Temple and Schur bounds for Ni₃Cu as a cubane

Sites 1, 3, 4 are Ni²⁺ (s = 1); site 2 is Cu²⁺ (s = 1/2). H = Σ J Sᵢ·Sⱼ over 6 bonds (model values, cm⁻¹):
J = 44 on 1–2
J = 40 on 2–3, 2–4
J = 12 on 1–3, 3–4
J = 8 on 1–4
Bound E(S), the lowest energy of total spin S, and find the ground state's spin.

Bounds are rounded outwards (lower ones down, upper ones up), and the squared elements w and the terms of Schur's sum are rounded up. Errors and differences come from the printed numbers.

With S(…) summing spins, H is H₀ = 8 S₁·S₄ + 12 S(1,4)·S₃ + 40 S(1,3,4)·S₂ plus V = 4 S₁·S₂. If S(1,4) and S(1,3,4) have spins a and b, H₀ has Kambe's levels ε = −2 a(a+1) − 14 b(b+1) + 20 S(S+1) − 43. Also 4 S₁·S₂ ≥ −4×(1/2)×(1 + 1) = −4.

By Weyl, a sector's nth level is at least its nth ε − 4; ρ is this bound for n = 2. Its first Kambe state has ⟨H⟩ = η ≥ E, where each bond of V adds J × projection factors × the dot product of the groups it joins. V's squared elements w to other states follow from 6j symbols, and only nonzero ones are listed. Temple gives E ≥ η − Σw/(ρ − η) if η < ρ. The Schur complement gives E ≥ L if L < ρ and Σ w/(ε − 4 − L) ≤ η − L.

S = 1/2, 4 multiplets: (a, b) = (2, 1) at ε = −68, (1, 1) at −60, (0, 1) at −56, (1, 0) at −32.
  η = −68 + 4×(3/4)×(−1) = −71, and ρ = −64.
  To (1, 1) at −60: w = 4²×5/48 < 1.66667
  To (1, 0) at −32: w = 4²×5/24 < 3.33334
  Temple: E ≥ −71 − 5.00001/7 ≥ −71.715.
  Schur: L = −71.322 works, as 1.66667/7.322 + 3.33334/35.322 ≤ 0.227625 + 0.094371 = 0.321996 ≤ 0.322.

S = 3/2, 5 multiplets: (a, b) = (2, 2) at ε = −64, (1, 2) at −56, (2, 1) at −8, (1, 1) at 0, …
  η = −64 + 4×(5/12)×(−3/2) = −66.5, and ρ = −60.
  To (1, 2) at −56: w = 4²×3/64 = 0.75
  To (2, 1) at −8: w = 4²×9/64 = 2.25
  To (1, 1) at 0: w = 4²×15/64 = 3.75
  Temple: E ≥ −66.5 − 6.75/6.5 ≥ −67.539.
  Schur: L = −66.713 works, as 0.75/6.713 + 2.25/54.713 + 3.75/62.713 ≤ 0.1118 + 0.0412 + 0.0598 = 0.2128 ≤ 0.213.

Diagonalization certifies −71.2354 ≤ E(1/2) ≤ −71.2353. Errors from that upper end, relative to η − E ≈ −71 + 71.2353 = 0.2353, with Schur and Ritz keeping the lowest Kambe states exactly:
  Weyl: ≥ −72 (325%)
  Temple: ≥ −71.715 (204%)
  1 state: ≥ −71.322 (37%), ≤ −71 (100%)
  2 states: ≥ −71.248 (5.4%), ≤ −71.163 (31%)
  3 states: ≥ −71.2429 (3.2%), ≤ −71.169 (28%)
Second-order perturbation theory, −71 − 1.66667/8 − 3.33334/36 ≈ −71.301, is too low by 28% of η − E.

For other spins Weyl gives E(5/2) ≥ −52 from (2, 3), E(7/2) ≥ 88 from (2, 3). So S = 1/2 is lowest, by between −66.713 + 71.2353 = 4.5223 and −66.5 + 71.2354 = 4.7354 cm⁻¹.